Is there a gap in a qubit chain with the moves 0001 ↔ 1000 and 1001 ↔ 1100?

Each site of an infinite chain has the states |0⟩, |1⟩, and H = Σhᵢ, where hᵢ acts on 4 consecutive sites as P₁ + P₂ + 2P₃, with orthogonal projectors on
P₁: |0001⟩ − |1000⟩
P₂: |1001⟩ − |1100⟩
P₃: |0101⟩
Bound Δ, the infimum of the positive spectrum over all finite defects and domain walls between zero-energy states.

Lower bounds on the levels εₘ are rounded down.

The moves conserve the count N(1). Up to period 3, the repeating patterns on which no term acts are 0, 1 and 011.

On 5 sites, h₁+h₂ splits the strings on which it acts into connected classes:
00001 01000 (and 2 more with this spectrum): [[1,−1], [−1,1]]/2, eigenvalues 0, 1
00011 10001 10010 11000: [[1,−1,0,0], [−1,2,0,−1], [0,0,1,−1], [0,−1,−1,2]]/2, characteristic polynomial x(x − 1)(2x² − 4x + 1), eigenvalues 0, (2 − √2)/2, 1, (2 + √2)/2
00101 (and 3 more with this spectrum): 2
10011 11001 11100: [[1,−1,0], [−1,2,−1], [0,−1,1]]/2, eigenvalues 0, 1/2, 3/2

On 7 sites, h₁+h₂+h₃+h₄ has these lowest classes:
0000111 0100011 0100101 0100110 0110001 0110010 0111000: [[1,−1,0,0,0,0,0], [−1,2,0,0,−1,0,0], [0,0,5,0,−1,0,0], [0,0,0,1,0,−1,0], [0,−1,−1,0,3,0,−1], [0,0,0,−1,0,2,−1], [0,0,0,0,−1,−1,2]]/2, characteristic polynomial 64x⁷ − 512x⁶ + 1568x⁵ − 2320x⁴ + 1708x³ − 572x² + 67x − 2, eigenvalues 0.0449, 0.143, 0.581, 1.06, …
0001010 1000010 1010000: [[5,−1,0], [−1,2,−1], [0,−1,1]]/2, characteristic polynomial 4x³ − 16x² + 15x − 2, eigenvalues 0.159, 1.18, 2.66
0001011 1000011 1010001 1010010 1011000: [[5,−1,0,0,0], [−1,2,−1,0,0], [0,−1,2,0,−1], [0,0,0,1,−1], [0,0,−1,−1,2]]/2, characteristic polynomial 16x⁵ − 96x⁴ + 196x³ − 160x² + 45x − 2, eigenvalues 0.0542, 0.456, 1.10, 1.72, …
the 12 strings connected to 0001101: eigenvalues 0.0643, 0.131, 0.263, 0.408, …
the 11 strings connected to 0001111: eigenvalues 0.0422, 0.115, 0.353, 0.423, …
1001111 1100111 1110011 1111001 1111100: [[1,−1,0,0,0], [−1,2,−1,0,0], [0,−1,2,−1,0], [0,0,−1,2,−1], [0,0,0,−1,1]]/2, characteristic polynomial x(4x² − 6x + 1)(4x² − 10x + 5), eigenvalues 0, (3 − √5)/4, (5 − √5)/4, (3 + √5)/4, (5 + √5)/4

Lower bounds. Let εₘ be the least nonzero level of m consecutive terms with open ends. Terms more than 3 apart commute, so their products are ≥ 0, and ‖h‖ ≤ 2. Squaring the block and adding its translates, as Knabe did, then gives Δ ≥ (mεₘ − 3² × 2)/(m − 3), which no length below makes positive. A semidefinite program also looks for a γ for which H² − γH splits into positive m-term pieces and positive distant products, so Δ ≥ γ.
m | largest matrix | εₘ ≥ | in the class of | unknowns in the program | γ | seconds
4 | 12 | 0.0421 | 0001111 | 69 | fails (≈ −0.54) | 0.05
5 | 26 | 0.0311 | 00010011 | 274 | fails (≈ −0.33) | 0.1
6 | 48 | 0.0234 | 000111111 | – | not run | 0.04
7 | 97 | 0.0181 | 0001111111 | – | not run | 0.06
8 | 187 | 0.0144 | 00011111111 | – | not run | 0.1

Upper bounds. H maps a finite defect in such patterns only to other shapes and positions of it, and any positive level among these is at least Δ (z is the Bloch phase per step, tried at ±1). A search of hundreds of defects for low levels gave this example:
- …000 1 000… only hops, in steps of 3. On it 2H = 2 − z − z⁻¹. Its rank is 0 at z = 1 but 1 at z = −1. So a band rises continuously from zero, as about 4.5 times the squared change in wave number.

Hence Δ = 0, and no block of any length could give a positive bound.